Moment hierarchy for the spin-1 Heisenberg model on a modulated body-centred cubic lattice, J = (0.5, 1)

Spins 1 sit on an infinite body-centred cubic lattice with a periodic pattern of couplings. Its 3D cell has two sites (A1, A2), and A2(1,1,0) is A2 shifted by (1,1,0) cells. Each cell's eight bonds form two symmetry classes:
class 1, J₁ = 0.5: A1–A2, A1–A2(1,1,0), A1–A2(1,0,−1), A1–A2(0,1,−1) (making separate nets)
class 2, J₂ = 1: A1–A2(1,0,0), A1–A2(0,1,0), A1–A2(0,0,−1), A1–A2(1,1,−1) (making separate nets)
H = Σ J Sᵢ·Sⱼ counts each bond once, with ħ = 1. Bound the ground-state energy per site, e.

Bounds and proved ranges are rounded outwards (lower ends down, upper ends up), and a tiny safety margin can shift even round values. Gaps and percentages come from the printed numbers.

Let c₁, c₂ be the means of ⟨S·S⟩ over each class. Then e = c₁ + 2c₂. Squares give a first bound. Their four-spin terms cancel by S×S = iS, and an unbonded pair is given its extreme S·S.
Let S be A1's spin, and L₁ the sum over A2, A2(1,1,0), A2(1,0,−1), A2(0,1,−1) and L₂ the sum over A2(1,0,0), A2(0,1,0), A2(0,0,−1), A2(1,1,−1). For U = −6.76 S − 0.48 L₁ − L₂ + iS×(0.48 L₁ + L₂) and V = 6.76 + S·(0.48 L₁ + L₂),
  0 ≤ U†·U + V² = 137.0928 + 18.7776 S·L₁ + 37.56 S·L₂ + 0.6912 L₁² + 2.88 L₁·L₂ + 3L₂².
On average S·L₁ = 4c₁, S·L₂ = 4c₂, L₁² ≤ 20, L₁·L₂ ≤ 16 and L₂² ≤ 20, so 75.1104 c₁ + 150.24 c₂ ≥ −256.9968.
Multiplying by 0.01331 gives e ≥ −3.42063 + R, with the remainder R = 0.00029 c₁ + 0.00031 c₂ (rounded away from zero). Since c₁ ≥ −2 and c₂ ≥ −2, R ≥ −0.0012. So e ≥ −3.4219.

Any state bounds e from above. These repeat a unit along the given cell vectors, perhaps with commuting or disjoint gates on top, so that interval arithmetic can evaluate them on the infinite lattice.
optimized unit | repeated by | e ≤
two unentangled spins | (1,0,0) (0,1,0) (0,0,1) | −3 + 10⁻⁶
two spins with 8 commuting gates exp(−iθSᶻSᶻ), one a bond, in local axes | (1,0,0) (0,1,0) (0,0,1) | −3.2167
one 10-site cluster | (1,0,0) (0,2,−1) (0,1,2) | −3.1005
two 10-site clusters joined by six 3-site and one 2-site gate | (2,−1,−1) (1,0,2) (0,2,0) | −3.1573

The matrix ⟨P†Q⟩ over any list of operators is positive semidefinite in every state. A ground state averaged over symmetries keeps its energy, so entries can be equated under translations and 48 point operations, and many vanish or coincide by spin symmetries and time reversal. Optimizing over the remaining entries, or moments, is a semidefinite program, whose dual certificate is verified in interval arithmetic. The list is centred on A1, with 1 included, and reach is the sum of an operator's sites' distances from the centre, in bonds. For example, with A1, A2, A2(1,0,0) as sites 0 to 2, the matrix's real part, summed over components, includes
P \ Q | S₀ | S₁ | S₂ | iS₀×S₁ | iS₀×S₂
S₀ | 2 | c₁ | c₂ | −c₁ | −c₂
S₁ | c₁ | 2 | ⟨S₁·S₂⟩ | c₁ | 0
S₂ | c₂ | ⟨S₁·S₂⟩ | 2 | 0 | c₂
iS₀×S₁ | −c₁ | c₁ | 0 | 4 − c₁ − ⟨(S₀·S₁)²⟩ | 2⟨S₁·S₂⟩ − Re⟨(S₀·S₁)(S₀·S₂)⟩
iS₀×S₂ | −c₂ | 0 | c₂ | 2⟨S₁·S₂⟩ − Re⟨(S₀·S₁)(S₀·S₂)⟩ | 4 − c₂ − ⟨(S₀·S₂)²⟩

rung | operators added (how many) | moments | e ≥ | relative gap to −3.2167 | uncertified c₁, c₂ | seconds
1 | Sᵢ to reach 1 (9) | 5 | −6.0001 | 87% | −2.00, −2.00 | <0.1
2 | Sᵢ to reach 2 (35) | 17 | −6.0001 | 87% | −2.00, −2.00 | <0.1
3 | Sᵢ·Sⱼ on bonds to reach 3 (64) | 69 | −6.0001 | 87% | −2.00, −2.00 | <0.1
4 | Sᵢ×Sⱼ on bonds to reach 3 (64) | 157 | −3.4144 | 6.1% | −1.08, −1.17 | 0.2
5 | rank-2 SᵢSⱼ on bonds to reach 3 (64) | 157 | −3.4053 | 5.9% | −1.07, −1.17 | 0.3
6 | products of spins two steps apart to reach 2 (162) | 537 | −3.2948 | 2.4% | −1.03, −1.13 | 0.9
7 | three-spin products to reach 2 (112) | 600 | −3.2920 | 2.3% | −1.03, −1.13 | 2
8 | Sᵢ to reach 4 (189); Sᵢ·Sⱼ on bonds to reach 5 (216); rank-2 SᵢSⱼ on bonds to reach 5 (216) | 2081 | −3.2741 | 1.8% | −1.02, −1.12 | 13
Rank 2 is the symmetric traceless part of the tensor product, and pairs two steps apart get all three products. Three-spin products live on connected triples, as Sᵢ(Sⱼ·Sₖ) and Sᵢ·(Sⱼ×Sₖ). The levels of a three-arm star require c₁ + 2c₂ ≥ −4, but rungs 1, 2 and 3 have −6.00, −6.00 and −6.00. Rung 4 has −3.42.

Starting from rung 7's −3.2920, each group of operators is either dropped or extended by one shell, and the extensions' gains were used to choose rung 8:
operators | e ≥ if dropped | next reach (how many) | moments | e ≥ if extended
Sᵢ | −3.4096 | 3 (91) | 726 | −3.2837
Sᵢ·Sⱼ on bonds | −3.3053 | 5 (216) | 902 | −3.2914
Sᵢ×Sⱼ on bonds | −3.3510 | 5 (216) | 1192 | −3.2858
rank-2 SᵢSⱼ on bonds | −3.2920 | 5 (216) | 1494 | −3.2920
products of spins two steps apart | −3.3407 | not run | – | –
three-spin products | −3.2948 | 3 (336) | 1357 | −3.2873
Dropping Sᵢ costs most, 0.1176 or 156% of that rung's gap. Of the extensions that were run, that of Sᵢ gains most, 0.0083 or 11% of that rung's gap.

Rung 8 raises the −3.4219 worked out above to −3.2741, with a separate certificate that isn't printed. So −3.2741 ≤ e ≤ −3.2167, which is 0.2167 to 0.2741 below the unentangled state's −3. Quantum Monte Carlo on 1024 sites at temperature 1/20 gives an uncertified −3.2466 ± 0.0006, 48% of the way from the lower bound to the upper. Minimizing and maximizing a mean under rung 7 and e ≤ −3.2167 bounds it too.
symmetry-averaged mean | rung 8, uncertified | best trial state | proved range
c₁ | −1.024 | −1.010 | −1.122 to −0.876
c₂ | −1.125 | −1.103 | −1.170 to −1.047
S·S on A1–A1(1,0,0) (2 steps) | 0.947 | not run | 0.830 to 0.996
S·S on A1–A1(1,1,0) (2 steps) | 0.932 | not run | 0.824 to 0.995
S·S on A1–A2(−1,0,0) (3 steps) | −0.926 | not run | −1.068 to −0.748
S·S on A1–A2(2,0,0) (3 steps) | −0.925 | not run | −1.067 to −0.752
S·S on A1–A1(2,0,0) (4 steps) | 0.928 | not run | not run

At other values of J₁, rung 7 and a state with commuting gates, its repeating unit and angles chosen afresh for each row, give these bounds, beside the rung's uncertified means:
J₁ | e ≥ | e ≤ | relative gap | c₁ | c₂ | S·S on A1–A1(1,0,0)
−0.1 | −2.5220 | −2.4412 | 3.3% | 0.87 | −1.17 | −0.90
0.1 | −2.5155 | −2.4432 | 3.0% | −0.87 | −1.17 | 0.85
0.3 | −2.8891 | −2.8202 | 2.4% | −0.98 | −1.15 | 0.93
0.7 | −3.7105 | −3.6264 | 2.3% | −1.06 | −1.11 | 0.96
0.9 | −4.1391 | −4.0455 | 2.3% | −1.08 | −1.10 | 0.97
1.3 | −5.0152 | −4.9018 | 2.3% | −1.11 | −1.07 | 0.96